Three electrons in a double well, in one dimension

Three electrons (ħ = m = 1) move in the continuum on the whole line, in the potential v(x) = −5 exp(−(x + 1.25)²/0.5625) − 5 exp(−(x − 1.25)²/0.5625). They have the softened Coulomb repulsion w(r) = 1/√(r² + 0.0625). E is the lowest doublet.

Bounds, including those on v, orbital energies and Onsager's cost, are rounded outwards (lower ones down, upper ones up). Gaps come from the printed numbers.

Cutting the line at ±6 with Neumann conditions can only lower E, and v ≥ −0.001 outside. With one, two or three electrons out there, their repulsion dropped and the rest bounded as below, the energy is at least −6.046 − 0.001 = −6.047, −3.277 − 2 × 0.001 = −3.279 or −3 × 0.001 = −0.003. So a lower bound for |x| < 6 holds on the whole line, up to −6.047.

Inside the cuts, orbitals 1 to 7 have energies of at least −3.277, −3.188, −0.764, −0.251, 0.073, 0.120, 0.565. Dropping w gives E ≥ −2 × 3.277 − 3.188 = −9.742.

Onsager: w is positive definite, so the three electrons with countercharges 0.9 and 0.9 at −1.25 and 1.25 have energy ≥ 0, self-terms included. In place of their repulsion, v gains 0.9w(|x + 1.25|) + 0.9w(|x − 1.25|), at a cost of ½(3 + 0.9² + 0.9²)w(0) + 0.81w(2.5) ≤ 9.563. The new levels inside the cuts give E ≥ −2 × 0.668 − 0.506 − 9.563 = −11.405, worse than dropping w.

A preliminary trial state gives E ≤ −6.75. Bazley's inequality w ≥ P[P(w + c)⁻¹P]⁻¹P − c holds for any projection P and shift c > 0. If P keeps the orbital products with energy under the cutoff −6.75 + 3c, all others stay at or above −6.75, and a finite matrix gives the bound. Projected singly, the pairs in the orbitals (1,1,2), even or odd under exchange, would trade means for harmonic means:
pair | number | ⟨w⟩ | 1/⟨1/(w + 0.1)⟩ − 0.1
(1,1) even | 1 | 1.342 | 0.706
(1,2) odd | 1.5 | 1.354 − 0.926 ≈ 0.428 | 0.404
(1,2) even | 0.5 | 1.354 + 0.926 ≈ 2.280 | 1.789
First order is about −9.742 + 1.342 + 1.5 × 0.428 + 0.5 × 2.280 ≈ −6.618. The cutoff −6.45 keeps eleven doublets and gives −7.099. The best trial state's main configurations in the first eight orbitals have these uncertified weights.
orbitals | energy | in that matrix's lowest state | in the best trial state (hard-wall orbitals)
(1,1,2) | −2 × 3.277 − 3.188 = −9.742 | 0.9935 | 0.9584
(1,2,7) | −3.277 − 3.188 + 0.565 = −5.900 | left out | 0.0086
(1,1,4) | −2 × 3.277 − 0.251 = −6.805 | 0.0020 | 0.0059
(1,2,5) | −3.277 − 3.188 + 0.073 = −6.392 | left out | 0.0058
(1,2,3) | −3.277 − 3.188 − 0.764 = −7.229 | 0.0043 | 0.0037
(2,3,3) | −3.188 − 2 × 0.764 = −4.716 | left out | 0.0033
(1,3,4) | −3.277 − 0.764 − 0.251 = −4.292 | left out | 0.0032
all others | – | 0.0002 | 0.0111

Rayleigh–Ritz with walls at ±6 gives upper bounds, and gaps are relative to w's effect, 2.96.
c | cutoff | Neumann states | lower | upper | gap | time
0.1 | −6.45 | 11 | −7.10 | −6.64 | 16% | 30 ms
0.7 | −4.65 | 33 | −6.96 | −6.70 | 8.8% | 40 ms
1.5 | −2.25 | 114 | −6.87 | −6.76 | 3.7% | 60 ms
3 | 2.25 | 444 | −6.819 | −6.777 | 1.4% | 0.14 s
5 | 8.25 | 1232 | −6.802 | −6.784 | 0.61% | 0.92 s
So −6.802 ≤ E ≤ −6.784. The trial state has ⟨Σw⟩ ≈ 2.77 and largest natural occupations 1.970, 0.997, 0.016, 0.009, with 1.50 and 1.50 electrons nearest to x = −1.25 and 1.25.

Other repulsions give:
w | E
0.1/√(r² + 0.0625) | [−9.4310, −9.4296]
0.25/√(r² + 0.0625) | [−8.9751, −8.9682]
0.5/√(r² + 0.0625) | [−8.235, −8.214]
1.5/√(r² + 0.0625) | [−5.84, −5.45]